A Landau-level droplet of 20 bosons at L = 20 with contact repulsion: bounds from pair numbers

20 bosons in the plane are restricted to one Landau level, with orbitals of angular momentum 0, 1, 2, … and total angular momentum L = 20, which leaves 627 states. A pair of relative angular momentum m (even) has the energy V_m = 1 at m = 0 and 0 beyond. Bound the least interaction energy E.

After allowing for any numerical error, bounds are rounded outwards (lower ones down, upper ones up).

The energy is Σ V_m n_m, where n_m ≥ 0 is the mean number of pairs with that m, so conditions on the n_m bound it from below. The m of the 190 pairs sum to 20/2 times the part of L that isn't in the centre of mass, so Σ m n_m ≤ 20·20/2 = 200, a mean m ≤ 20/19. The optimum, on the convex hull of V_m, is n₀ = 90 and n₂ = 100, with V₀ = 1 and V₂ = 0, so E ≥ 90·1 + 100·0 → 90.00.

The guiding-centre structure factor at wave number √x is a mean square. Averaged over directions, that says S(x) = 10 exp(x/2) + Σ n_m L_m(x) ≥ 0, with Laguerre's L_m. That optimum satisfies this at all 19 points tried, so nothing is gained.

From above, the best single configuration, in the orbitals 1²⁰ (exponents are occupations), has n₀, n₂, …, n₁₄ ≈ 95.00, 95.00, 0, 0, 0, 0, 0, 0 and, from all its unrounded n_m, E ≤ 95.00. Diagonalization gives 90.00, 100.00, 0, 0, 0, 0, 0, 0 and E ≤ 90.01. So the pair bound is already sharp, to within 10⁻⁶ before rounding.

For L = 17 to 22, the best of these methods, rerun at each L, put E in [105.00, 105.01], [100.00, 100.01], [95.00, 95.01], [90.00, 90.01], [85.00, 90.01], [80.84, 89.44]. So it falls strictly on reaching L = 18, 19 and 20, where the lowest state can't be a centre-of-mass excitation.